A wire network of four cells at flux 1/4 per square

· 1 2 3
4 1 · ·

Equal digits mark the unit squares of one cell, and thin wires follow the cells' outlines. With f = 1/4 flux quanta per square, bound the lowest eigenvalue λ of (−i d/ds − a)², where a is the vector potential along a wire and junctions are Kirchhoff. In a superconductor, λ sets the Little–Parks shift of Tc.

Bounds are rounded outwards (lower ones down, upper ones up). Percentages come from the printed bounds.

From the picture's lower left corner, the junctions are at A(2, 2), B(3, 2), C(1, 1), D(2, 1), E(3, 1), F(1, 0). A ring of length P whose flux is δ from an integer costs at least (2πδ/P)². Share out each wire's kinetic energy among rings:

cells enclosed | wires | P | flux | level | share | share×level ≥
1 | AC AD CF DF | 6 | 1/2 | π²/36 | 2/5 | 0.109
2 | AB AD BE DE | 4 | 1/4 | π²/64 | 3/10 | 0.046
3 | BE BE′ | 4 | 1/4 | π²/64 | 2/5 | 0.061
4 | CF CF′ | 4 | 1/4 | π²/64 | 3/5 | 0.092
1, 4 | AC AD CF′ DF | 8 | 3/4 | π²/256 | 1/10 | 0.003
2, 3 | AB AD BE′ DE | 6 | 1/2 | π²/36 | 1/5 | 0.054
1, 2, 3, 4 | AB AC BE′ CF′ DE DF | 12 | 5/4 | π²/576 | 3/10 | 0.005

No wire's shares may exceed 1 in all, and each wire collects share×level from every ring through it. The phase θ is for later.

wire | cells beside it | ℓ | θ = 2πf∫x dy | share used | cost per probability
AB | 2 | 1 | 0 | 4/5 | 0.046 + 0.054 + 0.005 = 0.105
AC | 1 | 2 | −π/2 | 4/5 | 0.109 + 0.003 + 0.005 = 0.117
AD | 1, 2 | 1 | −π | 1 | 0.109 + 0.046 + 0.003 + 0.054 = 0.212
BE | 2, 3 | 1 | −3π/2 | 7/10 | 0.046 + 0.061 = 0.107
BE′ | 3 | 3 | −2π | 9/10 | 0.061 + 0.054 + 0.005 = 0.120
CF | 1, 4 | 1 | −π/2 | 1 | 0.109 + 0.092 = 0.201
CF′ | 4 | 3 | 0 | 1 | 0.092 + 0.003 + 0.005 = 0.100
DE | 2 | 1 | 0 | 4/5 | 0.046 + 0.054 + 0.005 = 0.105
DF | 1 | 2 | −π | 4/5 | 0.109 + 0.003 + 0.005 = 0.117

The cheapest wire bounds the whole, so λ ≥ 0.100, set by CF′. From above, London's trial state has constant modulus. If its phase winds (1, 0, 0, 0) times around the cells, its loop currents 2πj obey Kirchhoff's equations, with lengths as resistances and winding − flux as the source:

6j₁ − j₂ − j₄ = 1 − 1/2
−j₁ + 4j₂ − j₃ = −1/4
−j₂ + 4j₃ = −1/4
−j₁ + 4j₄ = −1/4

Thus j ≈ (0.06459, −0.06611, −0.07903, −0.04635), and Σj×(right side) ≈ 0.08017. Times 4π², over the total length 15, this gives λ ≤ 0.2110. The windings (0, 0, 0, 0) give the next-lowest value, 0.3510.

Solving on each wire gives an exact count. The levels below k² number Σ⌊kℓ/π⌋ plus the negative pivots of the Hermitian matrix with diagonal Σ cot kℓ and off-diagonals −Σexp(iθ)/sin kℓ.

Here every kℓ is below π, so only the pivots count.

k | pivots, A to F | count
0.4465 | 4.98, 3.34, 2.69, 3.33, 1.07, 0.00041 | 0
0.4466 | 4.98, 3.34, 2.69, 3.33, 1.07, −0.0018 | 1

The count gives 0.199362 ≤ λ ≤ 0.199452. The rings reach 50% of that upper bound, and London's exceeds it by 5.8%.

The three methods at this and other fields:

flux f | rings' bound, best shares | λ | London's bound | windings
1/16 | 0.0149 | 0.0219 to 0.0220 | 0.0220 | (0, 0, 0, 0)
1/8 | 0.0596 | 0.0872 to 0.0873 | 0.0878 | (0, 0, 0, 0)
3/16 | 0.102 | 0.187 to 0.188 | 0.198 | (0, 0, 0, 0)
1/4 | 0.108 | 0.199362 to 0.199452 | 0.211 | (1, 0, 0, 0)
3/8 | 0.0920 | 0.259 to 0.260 | 0.340 | (1, 0, 0, 0)
1/2 | 0.154 | 0.288 to 0.289 | 0.428 | (1, 0, 1, 1)